Choosing moments to bound the energy of a C₁₂H₁₂ non-Kekulé diradical with one pentagon in the Hubbard model

The molecule is C₁₂H₁₂, with the SMILES [CH2]C(=C)C1=C(C([CH2])=C)C(=C)C=C1. Its 12 carbons, numbered in that order, have one π orbital each, and the 12 bonds are 1–2–3, 4–5–6–7, 9–10, 11–12, 2–4, 4–12, 5–9, 6–8 and 9–11. The Hamiltonian is H = −t Σ hᵢⱼ + U Σ nᵢ↑nᵢ↓, where hᵢⱼ = Σσ (c†ᵢσ cⱼσ + h.c.) hops along a bond. Here t = 1 and U = 2, so energies are in units of t.

E₀ is the lowest energy of this finite lattice model with 12 π electrons. Which of 10 families of constraints raise a lower bound on it most cheaply?

Bounds are rounded outwards (lower ones down, upper ones up). Unless stated otherwise, gaps and percentages come from the printed numbers.

The Hückel levels are −2.395, −1.696, −1.513, −0.873, −0.473, 0 (twice), 0.230, 1.073, 1.495, 1.904 and 2.247, so 12 free electrons leave an open shell, with two in the two orbitals at 0, at a total of −13.90. With the interaction, the best determinant found, which breaks spin symmetry with |n↑ − n↓| up to 0.71, gives E₀ ≤ −8.6173, and a Lanczos vector of spin 0 over 853,776 determinants gives E₀ ≤ −9.2920. Their difference, 0.6747, serves as the correlation energy.

A ground state makes the matrix ⟨A†B⟩ positive semidefinite for A, B in any list of operators, and has ⟨A†(Σnᵢ − 12)⟩ = 0, so the least ⟨H⟩ under these conditions is a lower bound. The first list has 1, cᵢσ, nᵢ, nᵢ↑nᵢ↓, cᵢ↑cᵢ↓, the spins Sᵢ and their adjoints. Averaging over spin rotations and the four permutations of the atoms that preserve H leaves 347 unknown moments, and the bound is −13.7612. No state has the optimal moments found. They make atom 2 empty, single and double with probabilities p₀ = 0.000, p₁ = 1.000 and p₂ = 0.000, for which Cauchy–Schwarz limits √(⟨h₁₂⟩² + ⟨h₂₃⟩² + ⟨h₂₄⟩²) to √(8p₁)(√p₀ + √p₂) = 0.00, yet they have √(1.291² + 1.291² + 0.778²) = 1.98.

At atom 2 the equations of motion are
  [c₂↑, H] = −c₁↑ − c₃↑ − c₄↑ + 2n₂↓c₂↑,
  [n₂↓c₂↑, H] = 2n₂↓c₂↑ − (n₂↓c₁↑ − S⁻₂c₁↓ + c†₁↓c₂↑c₂↓) − (n₂↓c₃↑ − S⁻₂c₃↓ + c†₃↓c₂↑c₂↓) − (n₂↓c₄↑ − S⁻₂c₄↓ + c†₄↓c₂↑c₂↓).
They suggest some of these 10 candidates, each taken together with adjoints, spin-rotated images and i ↔ j:
- Hubbard operators: nᵢ↓cᵢ↑ on the 12 atoms
- bond hops: c†ᵢσ cⱼσ′ on the 12 bonds
- spin-dressed electrons: Sᶻᵢcⱼ↑ + S⁻ᵢcⱼ↓ on the 12 bonds
- charge-dressed electrons: nᵢcⱼ↑ on the 12 bonds
- pair-dressed holes: c†ⱼ↓cᵢ↑cᵢ↓ on the 12 bonds
- electron triples: cᵢ↑cᵢ↓cⱼ↑ on the 12 bonds
- spin-dressed Hubbard operators: Sᶻᵢ(nⱼ↓ − ½)cⱼ↑ + S⁻ᵢ(nⱼ↑ − ½)cⱼ↓ on the 12 bonds
- distant spin dressings: Sᶻᵢcₖ↑ + S⁻ᵢcₖ↓ on the 17 pairs i, k two bonds apart
- distant hops: c†ᵢσ cₖσ′ on the 17 pairs i, k two bonds apart
- two-site density matrices: ρ ⪰ 0 on the 12 bonds

Each round tries every candidate left. The table gives the share of the remaining gap that it closes, and in brackets the moments that it adds. Of those that close at least 2% and a third of the round's largest share, the best per added moment is kept. A row ends when its family is kept, and too large means over 3500 moments. Nothing tried in round 6 reaches 2%, so we stop there. Figures for sets whose bounds aren't printed use unrounded values.

candidate | round 1 | round 2 | round 3 | round 4 | round 5 | round 6
Hubbard operators | 83% (139) | 74% (109)
bond hops | 72% (439) | 59% (419) | 9% (419) | 13% (376) | 1% (314) | too large
spin-dressed electrons | 0% (367) | 46% (337) | 62% (501)
charge-dressed electrons | 56% (367) | 35% (337) | 18% (501) | 11% (770) | 6% (1103) | too large
pair-dressed holes | 47% (344) | 22% (324) | 12% (488) | 14% (757) | 8% (1092) | too large
electron triples | 0% (249) | 7% (229) | 0% (229) | 0% (214) | 0% (214) | 0% (214)
spin-dressed Hubbard operators | 0% (423) | 12% (393) | 19% (501) | 25% (701) | 23% (1120)
distant spin dressings | 0% (618) | 12% (618) | 50% (781) | 60% (1177)
distant hops | 3% (720) | 12% (720) | 3% (692) | 24% (628) | <0.1% (545) | too large
two-site density matrices | 34% (30)

round | added | moments | largest block | seconds for the kept set | E₀ ≥ | gap/correlation energy
1 | two-site density matrices | 377 | 20 | 0.3 | −12.2498 | 438%
2 | Hubbard operators | 486 | 20 | 0.4 | −10.0628 | 114%
3 | spin-dressed electrons | 987 | 40 | 1.0 | −9.5872 | 44%
4 | distant spin dressings | 2164 | 68 | 7.5 | −9.4115 | 18%
5 | spin-dressed Hubbard operators | 3284 | 88 | 21 | −9.3841 | 14%

The spin-dressed electrons work together with the two-site density matrices: they raise the bound by under 0.001 in round 1, but by 1.360 in round 2. Once the Hubbard operators are in, the gain from bond hops falls from 1.747 to 0.072. Leaving one family out of the final set multiplies its gap by 1.05 (two-site density matrices), 11 (Hubbard operators), 2.2 (spin-dressed electrons), 2.4 (distant spin dressings) and 1.30 (spin-dressed Hubbard operators).

Here are some uncertified moments of the optima found, beside the symmetry-averaged trial state's. Spin correlations are left out where the energy needn't fix them yet.

moment | round 1 | round 2 | round 5 | trial state
⟨n₁⟩ | 1.000 | 0.997 | 1.001 | 1.002
⟨n₂⟩ | 1.000 | 0.987 | 0.998 | 0.999
⟨n₄⟩ | 0.996 | 1.014 | 1.021 | 1.021
⟨n₅⟩ | 1.004 | 1.020 | 1.034 | 1.040
⟨n₆⟩ | 1.000 | 0.987 | 0.999 | 1.001
⟨n₁↑n₁↓⟩ | 0.051 | 0.072 | 0.101 | 0.105
⟨n₂↑n₂↓⟩ | 0.051 | 0.168 | 0.184 | 0.185
⟨n₄↑n₄↓⟩ | 0.045 | 0.154 | 0.190 | 0.197
⟨n₅↑n₅↓⟩ | 0.049 | 0.145 | 0.194 | 0.204
⟨n₆↑n₆↓⟩ | 0.046 | 0.169 | 0.186 | 0.187
⟨h₁₂⟩ | 1.210 | 1.212 | 1.178 | 1.191
⟨h₂₄⟩ | 0.978 | 0.786 | 0.799 | 0.763
⟨h₄₅⟩ | 1.107 | 1.078 | 1.224 | 1.294
⟨h₄,₁₂⟩ | 1.034 | 1.021 | 0.886 | 0.834
⟨h₅₆⟩ | 1.059 | 0.825 | 0.837 | 0.788
⟨S₁·S₂⟩ | – | – | −0.252 | −0.256
⟨S₂·S₄⟩ | – | – | −0.106 | −0.088
⟨S₄·S₅⟩ | – | – | −0.260 | −0.259
⟨S₄·S₁₂⟩ | – | – | −0.134 | −0.099

The mean occupations per one-electron orbital, each rounded on its own, are:

level | round 1 | round 2 | round 5 | trial state
−2.395 | 1.995 | 1.977 | 1.965 | 1.963
−1.696 | 1.995 | 1.957 | 1.944 | 1.942
−1.513 | 1.997 | 1.944 | 1.939 | 1.931
−0.873 | 1.951 | 1.846 | 1.863 | 1.868
−0.473 | 1.899 | 1.598 | 1.752 | 1.831
0.000 | 0.905 | 0.976 | 0.996 | 1.000
0.230 | 0.253 | 0.540 | 0.301 | 0.207
1.073 | 0.019 | 0.084 | 0.091 | 0.102
1.495 | 0.053 | 0.049 | 0.066 | 0.067
1.904 | 0.026 | 0.030 | 0.048 | 0.050
2.247 | 0.004 | 0.022 | 0.039 | 0.040

With the multipliers checked in interval arithmetic, the families kept give −9.3841 ≤ E₀ ≤ −9.2920. For other values of U, here is the bracket with the first list and Hubbard operators, and the share of it that one more family closes.

U | 1 | 4 | 8 | 16
E₀ ≤ | −11.357 | −6.407 | −3.675 | −1.914
E₀ ≥ | −11.712 | −7.709 | −5.037 | −2.842
bond hops | 2% | 8% | 7% | 5%
spin-dressed electrons | 64% | 58% | 60% | 64%
charge-dressed electrons | 14% | 18% | 19% | 16%
pair-dressed holes | 12% | 7% | 5% | 2%
electron triples | 0% | 0% | 0% | 0%
spin-dressed Hubbard operators | 11% | 26% | 48% | 64%
distant spin dressings | 63% | 34% | 22% | 11%
distant hops | 0% | 0% | 0% | 0%
two-site density matrices | 0% | 0% | 0% | 0%